Moment hierarchy for the spin-1 Heisenberg model on the body-centred cubic lattice

Spins 1 sit on the infinite body-centred cubic lattice. Its 3D cell has one site (A), and A(1,0,0) is A shifted by (1,0,0) cells. Each cell's four bonds are equivalent, with J = 1: A–A(1,0,0), A–A(0,1,0), A–A(0,0,1), A–A(1,1,1).
H = Σ J Sᵢ·Sⱼ counts each bond once, with ħ = 1. Bound the ground-state energy per site, e.

Bounds and proved ranges are rounded outwards (lower ends down, upper ends up). Gaps and percentages come from the printed numbers.

Let c be the mean of ⟨S·S⟩ over the bonds. Then e = 4c. Squares give a first bound. Their four-spin terms cancel by S×S = iS, and an unbonded pair is given its extreme S·S.
Let S be A's spin, and L the sum over A(1,0,0), A(−1,0,0), A(0,1,0), A(0,−1,0), A(0,0,1), A(0,0,−1), A(1,1,1), A(−1,−1,−1). For U = −9S − L + iS×L and V = 9 + S·L,
  0 ≤ U†·U + V² = 243 + 51S·L + 3L².
On average S·L = 8c and L² ≤ 72, so 408c ≥ −459.
Multiplying by 0.009804 gives e ≥ −4.50004 + R, with the remainder R = −0.00004 c (rounded away from zero). Since c ≤ 1, R ≥ −0.00004. So e ≥ −4.5001.

Any state bounds e from above. These repeat a unit along the given cell vectors, perhaps with commuting or disjoint gates on top, so that interval arithmetic can evaluate them on the infinite lattice.
optimized unit | repeated by | e ≤
two unentangled spins | (1,1,0) (1,0,1) (0,1,1) | −4 + 10⁻⁶
two spins with 8 commuting gates exp(−iθSᶻSᶻ), one a bond, in local axes | (1,1,0) (1,0,1) (0,1,1) | −4.2576
one 8-site cluster | (2,2,2) (1,0,−1) (0,2,0) | −4.1109
one 8-site cluster joined by two 3-site and one 2-site gate | (2,2,2) (1,0,−1) (0,2,0) | −4.1563

The matrix ⟨P†Q⟩ over any list of operators is positive semidefinite in every state. A ground state averaged over symmetries keeps its energy, so entries can be equated under translations and 48 point operations, and many vanish or coincide by spin symmetries and time reversal. Optimizing over the remaining entries, or moments, is a semidefinite program, whose dual certificate is verified in interval arithmetic. The list is centred on A, with 1 included, and reach is the sum of an operator's sites' distances from the centre, in bonds. For example, with A, A(1,0,0), A(−1,0,0) as sites 0 to 2, the matrix's real part, summed over components, includes
P \ Q | S₀ | S₁ | S₂ | iS₀×S₁ | iS₀×S₂
S₀ | 2 | c | c | −c | −c
S₁ | c | 2 | ⟨S₁·S₂⟩ | c | 0
S₂ | c | ⟨S₁·S₂⟩ | 2 | 0 | c
iS₀×S₁ | −c | c | 0 | 4 − c − ⟨(S₀·S₁)²⟩ | 2⟨S₁·S₂⟩ − Re⟨(S₀·S₁)(S₀·S₂)⟩
iS₀×S₂ | −c | 0 | c | 2⟨S₁·S₂⟩ − Re⟨(S₀·S₁)(S₀·S₂)⟩ | 4 − c − ⟨(S₀·S₂)²⟩

rung | operators added (how many) | moments | e ≥ | relative gap to −4.2576 | seconds
1 | Sᵢ to reach 1 (9) | 4 | −8.0001 | 88% | <0.1
2 | Sᵢ to reach 2 (35) | 13 | −8.0001 | 88% | <0.1
3 | Sᵢ·Sⱼ on bonds to reach 3 (64) | 45 | −8.0001 | 88% | <0.1
4 | Sᵢ×Sⱼ on bonds to reach 3 (64) | 99 | −4.5221 | 6.2% | 0.2
5 | rank-2 SᵢSⱼ on bonds to reach 5 (216) | 315 | −4.5071 | 5.9% | 2
6 | products of spins two steps apart to reach 2 (162) | 781 | −4.3592 | 2.4% | 3
7 | three-spin products to reach 2 (112) | 816 | −4.3561 | 2.3% | 3
8 | Sᵢ to reach 3 (91); Sᵢ·Sⱼ on bonds to reach 5 (216); Sᵢ×Sⱼ on bonds to reach 5 (216) | 884 | −4.3330 | 1.8% | 10
Rank 2 is the symmetric traceless part of the tensor product, and pairs two steps apart get all three products. Three-spin products live on connected triples, as Sᵢ(Sⱼ·Sₖ) and Sᵢ·(Sⱼ×Sₖ). The levels of an eight-arm star require 8c ≥ −9, but rungs 1, 2, 3 and 4 have −16.000, −16.000, −16.000 and −9.044. Rung 5 has −9.014, which still falls just short.

Starting from rung 7's −4.3561, each group of operators is either dropped or extended by one shell, and the extensions' gains were used to choose rung 8:
operators | e ≥ if dropped | next reach (how many) | moments | e ≥ if extended
Sᵢ | −4.5141 | 3 (91) | 884 | −4.3456
Sᵢ·Sⱼ on bonds | −4.3731 | 5 (216) | 816 | −4.3554
Sᵢ×Sⱼ on bonds | −4.4321 | 5 (216) | 816 | −4.3483
rank-2 SᵢSⱼ on bonds | −4.3562 | not run | – | –
products of spins two steps apart | −4.4190 | not run | – | –
three-spin products | −4.3592 | 3 (336) | 1208 | −4.3508
Dropping Sᵢ costs most, 0.158 or 160% of that rung's gap. Of the extensions that were run, that of Sᵢ gains most, 0.0105 or 11% of that rung's gap. Adding Sᵢ×Sⱼ on bonds gained 3.478 at first, but only 0.076 of that is lost by dropping them now.

Rung 8 raises the −4.5001 worked out above to −4.3330, with a separate certificate that isn't printed. So −4.3330 ≤ e ≤ −4.2576, which is 0.2576 to 0.3330 below the unentangled state's −4. Quantum Monte Carlo on 1000 sites at temperature 1/20 gives an uncertified −4.2973 ± 0.0010, 47% of the way from the lower bound to the upper. Minimizing and maximizing a mean under rung 7 and e ≤ −4.2576 bounds it too.
symmetry-averaged mean | rung 8, uncertified | proved range
S·S on A–A(1,1,0) (2 steps) | 0.961 | 0.877 to 0.998
S·S on A–A(1,−1,0) (2 steps) | 0.939 | 0.835 to 0.997
S·S on A–A(2,1,0) (3 steps) | −0.936 | −1.044 to −0.788
S·S on A–A(2,−1,0) (3 steps) | −0.927 | −1.069 to −0.732
S·S on A–A(2,2,0) (4 steps) | 0.935 | ≥ 0.590